Two qubits with YY coupling, and one mode with transverse coupling

With Pauli matrices X, Y, Z and an untruncated oscillator a, in units of a's quantum,
H = 1.5Z₁ + 3Z₂ − 0.25Y₁Y₂ + a†a + (0.5X₁ + 0.25X₂)(a + a†).
Bound the ground energy E from below, by sums of squares and by constraints on the ground state's moments.

Bounds are rounded outwards (lower ones down, upper ones up). Gaps and percentages come from the printed numbers.

H is real and commutes with Z₁Z₂(−1)^(a†a). A Ritz state with up to 6 quanta gives E ≤ −4.58289069, which is S ≈ 0.0760 below the uncoupled level at −4.5069. Dropping the square A†A with A = 0.5X₁ + 0.25X₂ + a leaves −0.3125 + 1.5Z₁ + 3Z₂ − 0.25(X₁X₂ + Y₁Y₂), so E ≥ −4.8125, a gap of 3.0 S.

Any other squares A†A may be dropped too, if what remains acts on the qubits alone. Letting A combine a, a† and qubit operators of the same symmetry gives −4.5847, closing 99% of that gap. Further terms in A, the best pair first, with the runners-up in brackets:
Z₁a and Z₁a†: −4.582970, 99.97% closed (in their place, the pair with Z₁Z₂a would reach about −4.582971 and that with X₁X₂a −4.583351).

Pruned and rounded, such a certificate is H = R + Σ Qᵢⱼvᵢ†vⱼ, with Q positive semidefinite and given by its lower triangle:
v = (X₁, iY₁, X₂, iY₂, iY₁Z₂, a, a†),
Q = [0.717; −0.799, 0.916; 0.281, −0.315, 0.546; −0.232, 0.266, −0.525, 0.509; −0.141, 0.161, −0.079, 0.07, 0.031; 0.317, −0.218, 0.146, −0.094, −0.04, 0.941; 0.183, −0.218, 0.104, −0.094, −0.04, 0, 0.059].
Expanding reproduces H's terms with oscillators, here up to adjoints:
X₁a: 0.317 + 0.183 = 0.5
X₂a: 0.146 + 0.104 = 0.25
a†a: 0.941 + 0.059 = 1
iY₁a: 0.218 − 0.218 = 0
iY₂a: 0.094 − 0.094 = 0
iY₁Z₂a: 0.04 − 0.04 = 0
What remains is R = −2.778 − 0.098Z₁ + 1.628Z₂ − 0.562X₁X₂ − 0.624Y₁Y₂ − 0.282Z₁Z₂, whose lowest eigenvalue gives E ≥ −4.592. This short version closes 96% of the first gap.

Allowing every A that is linear in the oscillator is the same as minimizing ⟨H⟩ over moments of degree 2 with all ⟨A†A⟩ ≥ 0, and gives −4.58289073. An eigenstate also has ⟨[H, O]⟩ = 0.
A ground state has ⟨O†[H, O]⟩ ≥ 0 as well, since O cannot lower its energy. One case limits the fourth moment:
O = a²: ⟨X₁a†²a + 0.5X₂a†²a + 2a†²a²⟩ ≤ 0.

In the table O runs over the products whose commutator fits the degree, and ⟨Oᵢ†[H, Oⱼ]⟩ is a positive matrix.
constraints | moments | lower bound | gap/S | time
degree 2: squares | 27 | −4.58289073 | 5.3e-7 | 10 ms
and [H, O] | 27 | −4.58289072* | 3.9e-7 | 20 ms
and O†[H, O] | 27 | −4.58289072 | 3.9e-7 | 50 ms
degree 4: squares alone | 65 | −4.58289073 | 5.3e-7 | 30 ms
and O†[H, O] for O = a² | 65 | −4.58289073 | 5.3e-7 | 30 ms
and [H, O] | 65 | −4.58289072 | 3.9e-7 | 30 ms
and O†[H, O] | 65 | −4.58289070* | 1.3e-7 | 70 ms
*Proved, but the solver was too inaccurate to tell whether these constraints give more.
Squares of degree 4 alone gain nothing, as their quartic terms cannot cancel. The solver's residuals are bounded with the ground state's ‖aᵏψ‖ ≤ 0.75ᵏ, which follows from taking those powers for O. Maximizing ⟨H⟩ under the last row's constraints gives E ≤ −4.5828906 with no trial state.

With ⟨H⟩ held below the Ritz bound, the sixth row encloses these moments of the equal mixture of ground states:
moment | first row's optimum (uncertified) | proved
⟨Z₁⟩ | −0.964 | [−0.9638, −0.9637]
⟨Z₂⟩ | −0.996 | [−0.9956, −0.9955]
⟨Y₁Y₂⟩ | 0.052 | [0.0524, 0.0525]
⟨X₁a⟩ | −0.142 | [−0.1419, −0.1418]
⟨X₂a⟩ | −0.043 | [−0.0432, −0.0431]
⟨a²⟩ | 0.082 | [0.0817, 0.0818]
⟨a†a⟩ | 0.026 | [0.0259, 0.0260]